Weighted cluster bounds for the Hubbard model on a chain with triangles, four-rings and three sites per cell at n = 3/2

Spin-½ electrons move on an infinite one-dimensional lattice with sites A, B and C in each cell. Each cell's bonds, with the far end's cell offset in brackets, are of three types:
  α: A–B, A–B(1)
  β: B–C, C–B(1)
  γ: C–C(1)
Coordination numbers are 2 for A, and 4 for B and C.

  H = −Σ_bonds t T_ij + Σ_sites U d_i,

with T_ij = Σ_σ (c†_iσ c_jσ + h.c.), n_i = n_i↑ + n_i↓ and d_i = n_i↑ n_i↓. Here t = 1 and U = 6. There are n = 3/2 electrons per site, or 9/2 per cell, and e is the ground-state energy per site. How well do clusters of 2 to 8 sites, and stars, bound e from below?

Bounds are rounded outwards (lower ones down, upper ones up), and levels are rounded down unless marked “about”; a tiny safety margin can shift even round values. Unless stated otherwise, gaps and percentages come from the printed numbers.

Single bonds. Sharing each site's terms equally among its bonds writes H − μ Σ n_i, with μ = 7.6, as a sum of two-site operators h.
  α, 2 per cell (1 = A, 2 = B): h = −T_12 + 3 d_1 + 1.5 d_2 − 3.8 n_1 − 1.9 n_2. With N = 0 to 4 electrons the lowest levels are 0, −2.85 − 0.05√761 ≥ −4.2294, −6.9715, −6.3 − 0.2√26 ≥ −7.3199 and −6.9.
  β, 2 per cell (1 = B, 2 = C): h = −T_12 + 1.5(d_1 + d_2) − 1.9(n_1 + n_2). The levels are 0, −2.9, −3.05 − 0.25√73 ≥ −5.1861, −5.2 and −4.6.
  γ, 1 per cell (1 = C, 2 = C): the same h as β.
A cell has ⟨Σ n_i⟩ = 4.5, so e ≥ [2 × (−7.3199) + 2 × (−5.2) − 5.2 + 7.6 × 4.5]/3 ≥ 1.3200.

Stars. Give each site its own terms, with μ = 6.2, and half of each of its bonds. Its neighbours then enter through a single orbital 2, with hopping ½√(Σt²).
  A: Σt² = 2 × 1², so h = −√0.5 T_12 + 6 d_1 − 6.2 n_1, with lowest levels 0, −3.1 − 0.1√1011 ≥ −6.2797, −7.3684, −6.3 − 0.1√51 ≥ −7.0142 and −6.4 for N = 0 to 4.
  B: Σt² = 4 × 1², so h = −T_12 + 6 d_1 − 6.2 n_1, with lowest levels 0, −3.1 − 0.1√1061 ≥ −6.3573, −7.8420, −6.3 − 0.1√101 ≥ −7.3050 and −6.4 for N = 0 to 4.
  C: Σt² = 4 × 1², so h = −T_12 + 6 d_1 − 6.2 n_1, with lowest levels 0, −3.1 − 0.1√1061 ≥ −6.3573, −7.8420, −6.3 − 0.1√101 ≥ −7.3050 and −6.4 for N = 0 to 4.
So e ≥ [−7.3684 − 7.8420 − 7.8420 + 6.2 × 4.5]/3 ≥ 1.6158.

Upper bounds come from trial states. Uncorrelated sites, filled at random so as to minimize just the on-site terms, have energy 3. A Hartree–Fock state (local spins up to 0.27, a net spin of 0.08 per site) gives e ≤ 2.1850. Matrix-product states of bond dimension 16, 40 and 100 give e ≤ 2.0949, 2.0868 and 2.0836. A gap is the distance from a lower bound to 2.0836, relative to the energy 3 − 2.0836 = 0.9164 gained over the uncorrelated sites.

Anderson's clusters. Averaging a ground state over the lattice's symmetries keeps its energy and gives equivalent terms equal means. So if a cluster operator h has the same total coefficient, for each type of term, as one cell of H − μ Σ n_i, then 3e − 4.5μ = ⟨h⟩, which is at least the lowest level λ of h over all sectors of particle number and Sᶻ. Each bound has its own best μ, and a cluster's means refer to a mixture of the lowest states of h with the right density. Several clusters (I, II, …) may share h, and then their λ add. In equal sharing, each of them counts once for every symmetric copy that it has per cell. The table gives the lower bound on e when each total is shared equally, and when the shares are optimized. Sites are named by position, so B1 is site B of cell 1.
row | sites | shape | bonds | largest sector | equal weights | optimized | gap | seconds
(a) | C0 B1 C1; A0 B0 C0 | triangle; path | 2β 1γ; 1α 1β | 9 | 1.6703 | 1.8395 | 27% | 0.1
(b) | C0 B1 C1; A0 B0 B1 | triangle; path | 2β 1γ; 2α | 9 | 1.8629 | 1.9114 | 19% | 0.1
(c) | A0 C0 B1 C1 | triangle, one dangling site | 1α 2β 1γ | 36 | 1.8792 | 1.8792 | 22% | <0.1
(d) | A0 B0 C0 B1 C1 | triangle, 4-ring | 2α 3β 1γ | 100 | 1.8950 | 1.9522 | 14% | 0.2
(e) | A0 C0 A1 B1 C1 | triangle, two dangling sites | 2α 2β 1γ | 100 | 1.9574 | 1.9574 | 14% | <0.1
(f) | C0 A1 B1 C1 B2 C2 | two triangles, 4-ring | 2α 4β 2γ | 400 | 1.9606 | 1.9791 | 11% | 0.3
(g) | A0 B0 C0 A1 B1 C1 B2 | triangle, two 4-rings | 4α 4β 1γ | 1225 | 1.8890 | 1.9913 | 10% | 1
(h) | A0 C0 A1 B1 C1 B2 C2 | two triangles, 4-ring, one dangling site | 3α 4β 2γ | 1225 | 1.9886 | 2.0170 | 7.3% | 2
(i) | A0 C0 A1 B1 C1 A2 B2 C2 | two triangles, 4-ring, two dangling sites | 4α 4β 2γ | 4900 | 2.0056 | 2.0323 | 5.6% | 8
With equal weights (g) loses to some smaller cluster. Optimized, (h) with 7 sites beats every equal-weight row. At equal size, optimized (e) beats (d) despite having fewer bonds.

Number the sites as listed, from 1. Row (a) has bonds β 12 23, γ 13 in I and α 12, β 23 in II. Its optimized weights, at μ = 7.97, round to
  h on I = −1.73(T_12 + T_23)/2 − T_13 − 0.75 n_2 − 2(n_1 + n_3)/2.
  h on II = −2 T_12 − 0.27 T_23 + 6 d_1 + 6 d_2 + 6 d_3 − 7.97 n_1 − 7.22 n_2 − 5.97 n_3.
With 0, 1, 2, … electrons the lowest levels are about 0.00, −2.75, −5.497, −5.499, −5.500, −5.500, −5.500 on I; 0.00, −9.64, −17.24, −23.19, −24.847, −24.848, −24.32 on II. The proved minima give e ≥ [−5.5001 − 24.8479 + 7.97 × 4.5]/3 = 1.8390. A separate certificate, not shown, has less rounded coefficients, and its own minima over all particle numbers give 1.8395.

Row (d) has bonds α 12 14, β 23 34 45, γ 35. Its optimized weights, at μ = 7.52, round to
  h = −0.87 T_12 − 1.13 T_14 − 0.17 T_23 − 0.97 T_34 − 0.86 T_45 − T_35 + 6 d_1 + 2.19 d_2 + 3.81 d_4 + 4.95 d_3 + 1.05 d_5 − 7.52 n_1 − 2.62 n_2 − 4.9 n_4 − 5.64 n_3 − 1.88 n_5.
The levels are about 0.00, −8.16, −14.98, −20.18, −23.60, −25.94, −27.30, −27.985, −27.981, −27.78, −27.12. The proved minimum gives e ≥ [−27.9848 + 7.52 × 4.5]/3 ≥ 1.9517. A separate certificate with less rounded coefficients gives 1.9522.

Row (f) has bonds α 23 25, β 13 34 45 56, γ 14 46. Its optimized weights, at μ = 7.02, round to
  h = −2(T_23 + T_25)/2 − 1.02(T_13 + T_56)/2 − 0.98(T_34 + T_45)/2 − (T_14 + T_46)/2 + 6 d_2 + 6(d_3 + d_5)/2 + 3.67(d_1 + d_6)/2 + 2.33 d_4 − 7.02 n_2 − 7.02(n_3 + n_5)/2 − 3.99(n_1 + n_6)/2 − 3.03 n_4.
The levels are about 0.00, −7.54, −12.55, −16.03, −19.38, −21.76, −23.94, −24.97, −25.636, −25.653, −25.39, −25.01, −24.12. The proved minimum gives e ≥ [−25.6526 + 7.02 × 4.5]/3 ≥ 1.9791.

Row (h) has bonds α 14 34 36, β 24 45 56 67, γ 25 57. In its certificate, at μ = 6.95, h is the sum over rows of the coefficient times the average of the operators.
operators | equal share | mean at equal shares (uncertified) | optimized coefficient, rounded
T_ij on α bonds, total −2:
  T_14 | 1/3 | 0.82 | −0.41
  T_34 | 1/3 | 0.93 | −0.9
  T_36 | 1/3 | 0.85 | −0.69
T_ij on β bonds, total −2:
  T_24 | 1/4 | 0.49 | −0.57
  T_45 | 1/4 | 0.56 | −0.65
  T_56 | 1/4 | 0.52 | −0.41
  T_67 | 1/4 | 0.48 | −0.37
T_ij on γ bonds, total −1:
  T_25 | 1/2 | 0.54 | −0.55
  T_57 | 1/2 | 0.54 | −0.45
d_i on A, total 6:
  d_1 | 1/2 | 0.70 | 1.19
  d_3 | 1/2 | 0.51 | 4.81
d_i on B, total 6:
  d_4 | 1/2 | 0.42 | 4.21
  d_6 | 1/2 | 0.50 | 1.79
d_i on C, total 6:
  d_2 | 1/3 | 0.53 | 1.43
  d_5 | 1/3 | 0.41 | 4.17
  d_7 | 1/3 | 0.50 | 0.4
n_i on A, total −6.95:
  n_1 | 1/2 | 1.70 | −1.3
  n_3 | 1/2 | 1.49 | −5.65
n_i on B, total −6.95:
  n_4 | 1/2 | 1.38 | −4.8
  n_6 | 1/2 | 1.49 | −2.15
n_i on C, total −6.95:
  n_2 | 1/3 | 1.53 | −1.72
  n_5 | 1/3 | 1.39 | −4.64
  n_7 | 1/3 | 1.50 | −0.59
The levels are about 0.00, −6.46, −12.06, −16.42, −18.98, −21.14, −22.79, −23.98, −24.77, −25.09, −25.227, −25.224, −24.96, −24.54, −23.70. The proved minimum gives e ≥ [−25.2267 + 6.95 × 4.5]/3 = 2.0161. A separate certificate with less rounded coefficients gives 2.0170. Equal weights let ⟨n_1⟩ exceed ⟨n_3⟩ by 0.21, and the optimum brings both to about 1.59.

Reweighting (h) gains 0.0284, or 30% of its gap at equal weights. By the unrounded bounds of separate runs, reweighting only n_i gives 50% of that gain, only d_i gives 42% and only T_ij gives 8%. Reweighting all but n_i gives 53%, all but d_i gives 63% and all but T_ij gives 77%.

The gap 0.0666 of (h) splits among the terms of H by the difference of their uncertified means:
term | coefficient per site | mean in the bound | in the best trial state | part of the gap
T_ij on α bonds | −2/3 | 0.8288 | 0.7467 | 0.055
T_ij on β bonds | −2/3 | 0.5009 | 0.5361 | −0.023
T_ij on γ bonds | −1/3 | 0.5135 | 0.4169 | 0.032
d_i on A | 2 | 0.5977 | 0.6029 | 0.010
d_i on B | 2 | 0.4609 | 0.4662 | 0.011
d_i on C | 2 | 0.4788 | 0.4697 | −0.018

Result: 2.0323 ≤ e ≤ 2.0836, a gap of 5.6%. The lower bound comes from row (i), by a separate certificate that is not shown. The best mean-field energy found, 2.1850, is too high by 0.1014 to 0.1527.